Weighted clusters for the spin-1/2 Heisenberg model on the lonsdaleite lattice, J = (1, 0.4)

Spins 1/2 sit on the infinite lonsdaleite lattice (hexagonal diamond). Its 3D cell has four sites (A1 to A4), and A2(−1,0,0) is A2 shifted by (−1,0,0) cells. Each cell's eight bonds form two symmetry classes:
class 1, J₁ = 1: A1–A2, A1–A2(−1,0,0), A1–A2(0,1,0), A3–A4, A3–A4(−1,0,0), A3–A4(0,1,0) (making sheets)
class 2, J₂ = 0.4: A1–A3, A2–A4(0,0,−1) (making dimers)
H = Σ J Sᵢ·Sⱼ counts each bond once, with ħ = 1. Bound the ground-state energy per site, e.

Bounds are rounded outwards (lower ones down, upper ones up). Unless stated otherwise, gaps and percentages come from the printed numbers.

Let c₁, c₂ be the means of ⟨S·S⟩ over each class. Then e = 1.5 c₁ + 0.2 c₂. Adding angular momenta shows 3c₁ ≥ −5/4 on a three-arm star (A1, A2, A2(−1,0,0), A2(0,1,0)) and 3c₁ + c₂ ≥ −3/2 on a four-arm star (A1, A2, A3, A2(−1,0,0), A2(0,1,0)). Multiplying by 0.3 and 0.2 and summing gives e ≥ −0.6750.

Any state bounds e from above. These repeat a unit along the given cell vectors, perhaps with commuting or disjoint gates on top, so that interval arithmetic can evaluate them on the infinite lattice.
optimized unit | repeated by | e ≤
four unentangled spins | (1,0,0) (0,1,0) (0,0,1) | −0.425 + 10⁻⁶
four spins with 8 commuting gates exp(−iθSᶻSᶻ), one a bond, in local axes | (1,0,0) (0,1,0) (0,0,1) | −0.5581
two 10-site clusters | (3,1,0) (1,2,0) (0,0,1) | −0.5326
two 10-site clusters joined by five 4-site gates | (1,2,0) (1,0,1) (1,−1,−1) | −0.5663

For Anderson's cluster bound, spread one cell's total couplings, 6 for c₁ and 0.8 for c₂, over the matching terms in a cluster, to make an operator W. Averaged over its symmetry copies, ⟨W⟩ = 4e in the ground state, so e ≥ λ/4 for its lowest eigenvalue λ. The weights can be tuned, and other terms added with weights that cancel over equivalent places, since neither changes that average. These are six of 44 clusters tried with tuned weights, each the best trade-off of bound and simplicity in its size range, except IV, picked as a weaker contrast:
I, A1 with its four neighbours: A1, A3, A2, A2(−1,0,0), A2(0,1,0)
II, a class-1 bond with its six neighbours: A1, A2, A3, A4(0,0,−1), A1(1,0,0), A1(0,−1,0), A2(−1,0,0), A2(0,1,0)
III, A1 with its four neighbours and six further sites: A1, A3, A2, A2(−1,0,0), A2(0,1,0), A1(1,0,0), A1(−1,0,0), A1(0,1,0), A1(0,−1,0), A1(1,1,0), A1(−1,−1,0)
IV, a class-1 hexagon with six of its twelve neighbours: A1, A2, A1(1,0,0), A2(1,1,0), A1(1,1,0), A2(0,1,0), A3, A3(1,0,0), A4(0,0,−1), A3(1,1,0), A4(0,1,−1), A4(1,1,−1)
V, A1 with three of its four neighbours and nine further sites: A1, A2, A2(−1,0,0), A2(0,1,0), A4(0,0,−1), A4(−1,0,−1), A4(0,1,−1), A1(1,0,0), A1(−1,0,0), A1(0,1,0), A1(0,−1,0), A1(1,1,0), A1(−1,−1,0)
VI, A1 with three of its four neighbours and ten further sites: A1, A2, A2(−1,0,0), A2(0,1,0), A4(0,0,−1), A4(−1,0,−1), A4(0,1,−1), A3(0,0,−1), A1(1,0,0), A1(−1,0,0), A1(0,1,0), A1(0,−1,0), A1(1,1,0), A1(−1,−1,0)

The table has certified lower bounds on e, with the number of free weights in brackets. The gap is from a row's best bound to the best trial state's energy, relative to that energy's magnitude, 0.5663.
cluster | sites | bonds by class | equal weights | tuned weights | added pair terms | added four-site terms | gap | seconds
I | 5 | 3+1 | −0.6598 | none free | none free | none free | 17% | <0.1
II | 8 | 5+2 | −0.6780 | −0.6561 (1) | −0.6517 (3) | −0.6517 (8) | 15% | 0.2
III | 11 | 9+1 | −0.7011 | −0.6315 (1) | −0.6211 (4) | −0.6193 (17) | 9.4% | 0.7
IV | 12 | 6+6 | −0.7147 | none free | −0.7141 (1) | −0.7139 (3) | 26% | 0.4
V | 13 | 9+3 | −0.6419 | −0.6221 (1) | −0.6021 (6) | −0.6006 (32) | 6.1% | 5
VI | 14 | 12+3 | −0.6439 | −0.6211 (2) | −0.6017 (8) | not run | 6.3% | 3
On V, tuned weights close 26% of the gap from −0.6419, added pair terms 26% and added four-site terms 2.0%. The 11 sites of III beat the 12 of IV by 0.0946.

Number the sites of VI from 1 to 14. Each row's terms share its weight evenly.
for | terms | equal weight | mean in a ground state of that W | tuned weight
c₁ | 1–2, 1–3, 1–4 | 1.5 | −0.310 | 3.2
c₁ | 2–9, 2–12, 3–10, 3–14, 4–11, 4–13 | 3 | −0.437 | 2.6
c₁ | 5–8, 6–8, 7–8 | 1.5 | −0.412 | 0.2
c₂ | 2–5, 3–6, 4–7 | 0.8 | −0.227 | 0.8
Equal weights let c₁ be −0.437 on 2–9 but −0.310 on the equivalent 1–2. Tuning gives these two terms the weights 0.43 and 1.1, and both means become −0.379 in a mixture of the tuned W's lowest states. For total Sᶻ = 1, 2, 3, 4, 5, W's lowest levels are −2.4842, −2.4842, −2.4842, −2.3643, −1.5268, and no other sector goes below the least of them. With these rounded weights, interval Cholesky factorization proves W ≥ −2.4842, so e ≥ −0.6211.

That optimum still tells apart operators that the lattice makes equivalent. Added terms equalize the sets (a) and (b) in turn.
set | added terms | mean just before its turn | weight
(a) | S·S on 1–9, 1–10, 1–11, 1–12, 1–13, 1–14 | 0.197 | 0.65
(a) | S·S on 2–3, 2–4, 3–4 | 0.188 | −1.47
(a) | S·S on 5–6, 5–7, 6–7 | 0.241 | 0.13
(a) | S·S on 9–12, 10–14, 11–13 | 0.250 | 0.69
(a) | S·S on 9–13, 10–11, 12–14 | 0.221 | 0
(b) | S·S on 1–5, 1–6, 1–7 | 0.171 | −0.4
(b) | S·S on 2–8, 3–8, 4–8 | 0.171 | −0.29
(b) | S·S on 5–9, 5–12, 6–10, 6–14, 7–11, 7–13 | 0.208 | 0.69
The four earlier weights are now 2.28, 3.44, 0.28, 0.8. With this rounding, W ≥ −2.4075, so e ≥ −0.6019, a gain of 0.0192. With unrounded weights, the two steps bring 81% and 19% of the gain. The table's −0.6017 comes from a separate certificate, with the weights tuned to seven decimals.

The best lower bound is the table's entry for V with added four-site terms, whose certificate isn't printed. So −0.6006 ≤ e ≤ −0.5663, which is 0.1413 to 0.1756 below the unentangled state's −0.425. Quantum Monte Carlo on 1024 sites at temperature 1/40 gives an uncertified −0.5753 ± 0.0001, 74% of the way from the lower bound to the upper.
uncertified mean | optimum of cluster V | best trial state | difference × coefficient in e
c₁ | −0.3688 | −0.3561 | 0.0191
c₂ | −0.2373 | −0.1613 | 0.0152
The last column adds up to 0.0343, which is cluster V's gap.

Retuning cluster V, without added terms, at other values of J₂ gives these bounds, beside its uncertified means:
J₂ | e ≥ | c₁ | c₂
−0.2 | −0.6022 | −0.39 | 0.22
0 | −0.5810 | −0.39 | −0.02
0.2 | −0.5982 | −0.38 | −0.21
0.6 | −0.6520 | −0.37 | −0.33
0.8 | −0.6871 | −0.36 | −0.38
1.2 | −0.7707 | −0.33 | −0.46
Used as a trial state at another J₂, the original ground state has energy e + (0.5 c₂)(J₂ − 0.4), which can't be below that row's bound. Since e ≤ −0.5663, J₂ = 1.2 gives c₂ ≥ (−0.7707 + 0.5663)/0.4 ≥ −0.511 and J₂ = 0 gives c₂ ≤ (−0.5810 + 0.5663)/(−0.2) ≤ 0.074.